Exactly solvable pieces for the spin-5/2 Heisenberg model on a bond-depleted square lattice, J = (1, 1, 1)

Spins 5/2 sit on an infinite square lattice with 1/6 of its bonds removed. Its 2D cell has three sites (A1, A2, B), and A1(1,0) is A1 shifted by (1,0) cells. Each cell's five bonds form three symmetry classes:
class 1, J₁ = 1: A1–A1(1,0), A2–A2(1,0) (making chains)
class 2, J₂ = 1: A1–A2(0,1) (making dimers)
class 3, J₃ = 1: A1–B, A2–B (making three-site paths)
H = Σ J Sᵢ·Sⱼ counts each bond once, with ħ = 1. Bound the ground-state energy per site, e.

Decimal bounds are rounded outwards (lower ones down, upper ones up). Gaps and percentages come from the printed numbers.

Let cₖ be the mean of ⟨S·S⟩ over class k. The classes have 2/3, 1/3 and 2/3 bonds per site, so e = (2/3)c₁ + (1/3)c₂ + (2/3)c₃. An operator inequality on a small piece, averaged over its symmetry copies, constrains c₁, c₂ and c₃ in any state. Minimizing e under such constraints gives a lower bound. A piece's sites are numbered as listed, and a sum of spins shares its letter with its quantum number.

Single bonds allow −35/4 ≤ c₁, c₂, c₃ ≤ 25/4, so e ≥ −175/12, with the optimum c = (−35/4, −35/4, −35/4).

Stars.
(a) On the two-arm star {B, A1, A2}, K = S₂+S₃ and T = S₁+K give S₁·K = (1/2)T(T+1) − (1/2)K(K+1) − 35/8, with minimum −15 at (K, T) = (5, 5/2) (next −25/2 at (4, 3/2), then −23/2 at (5, 7/2)). Its two bonds of class 3 give 2c₃ ≥ −15, which the last optimum's −35/2 violates.
(b) On the four-arm star {A1, B, A1(1,0), A1(−1,0), A2(0,1)}, K = S₂+S₃+S₄+S₅ and T = S₁+K give S₁·K = (1/2)T(T+1) − (1/2)K(K+1) − 35/8, with minimum −55/2 at (K, T) = (10, 15/2) (next −25 at (9, 13/2), then −45/2 at (8, 11/2)). Its bonds 1–3, 1–4 (class 1), 1–5 (class 2) and 1–2 (class 3) give 2c₁ + c₂ + c₃ ≥ −55/2, which the last optimum's −35 violates.
By (a) and (b), e = (1/6)(2c₃) + (1/3)(2c₁ + c₂ + c₃) ≥ −5/2 − 55/6 = −35/3, now at c = (−25/4, −15/2, −15/2).

Complete multipartite pieces.
(c) On the square {A1, A2(1,1), A1(1,0), A2(0,1)} (opposite corners first), K = S₁+S₂, L = S₃+S₄ and T = K+L give K·L = (1/2)T(T+1) − (1/2)L(L+1) − (1/2)K(K+1), with minimum −30 at (K, L, T) = (5, 5, 0) (next −29 at (5, 5, 1)). Its bonds 1–3, 2–4 (class 1) and 1–4, 2–3 (class 2) give 2c₁ + 2c₂ ≥ −30, which the last optimum's −55/2 satisfies.
They gain nothing, as c = (−25/4, −15/2, −15/2) still satisfies the one inequality kept for these pieces.

Trial states give upper bounds.
Put B down and A1 and A2 up, reversing with each step along the first or second axis. Then 2 of 2, 1 of 1 and 2 of 2 bonds are antiparallel, so c = (−25/4, −25/4, −25/4) and e ≤ −125/12 < −10.4166.
On each antiparallel bond, with i up and j down, now apply exp(−2iθ SˣᵢSʸⱼ), and write s = sin θ, u = cos θ. These gates commute, and a partner of spin S shortens a site's mean spin by u^(2S). Summing 2S over a site's partners gives m = 20 (A1, A2) and 10 (B). With g = uᵐ⁻¹, a gated bond's ⟨S·S⟩ is multiplied by gᵢgⱼ + s(gᵢ + gⱼ):
  c₁ = −(25/4)u³⁸ − (25/2)su¹⁹
  c₂ = −(25/4)u³⁸ − (25/2)su¹⁹
  c₃ = −(25/4)u²⁸ − (25/4)su⁹ − (25/4)su¹⁹
At s = 0.06, c ≈ (−6.5608, −6.5608, −6.6736) and e ≤ −11.0098.

Each row keeps the pieces above it, except in the last column. Gaps run from the exact fractions above to the −11.0098 of the gated state, relative to its magnitude.
pieces added | inequalities kept for these pieces (the strongest for each left side) | e ≥ | gap | e ≥ from these and single bonds
single bonds | 6 | −14.5834 | 32% | −14.5834
stars | 9 | −11.6667 | 6.0% | −11.6667
complete multipartite pieces | 1 | −11.6667 | 6.0% | −13.7500
The last column also rests on:
  for complete multipartite pieces, e = (1/3)c₁ + (2/3)c₃ + (1/6)(2c₁ + 2c₂) ≥ −35/12 − 35/6 − 5 = −55/4
Of the inequalities kept in all rows together, seven aren't printed above, as no bound in the table needs them.

So −11.6667 ≤ e ≤ −11.0098. The gated state leaves slack 1.6528 in (a) and 1.1440 in (b). Multiplied by 1/6 and 1/3, that is 42% and 58% of the gap of 0.6569. With e ≤ −11.0098, the inequalities above force c₁ ≤ −4.639; c₂ ≤ −0.529; −7.500 ≤ c₃ ≤ −5.529.

Varying J₂ alone also uses:
  2c₁ + c₃ ≥ −85/4, from equal weights on the three-arm star {A1, B, A1(1,0), A1(−1,0)}
  c₁ + c₂ + c₃ ≥ −85/4, from equal weights on the three-arm star {A1, B, A1(1,0), A2(0,1)}
The bound is then a broken line:
J₂ | optimal c | e ≥
0 to 1 | (−55/8, −25/4, −15/2) | −115/12 − (25/12)J₂
1 to 2 | (−25/4, −15/2, −15/2) | −55/6 − (5/2)J₂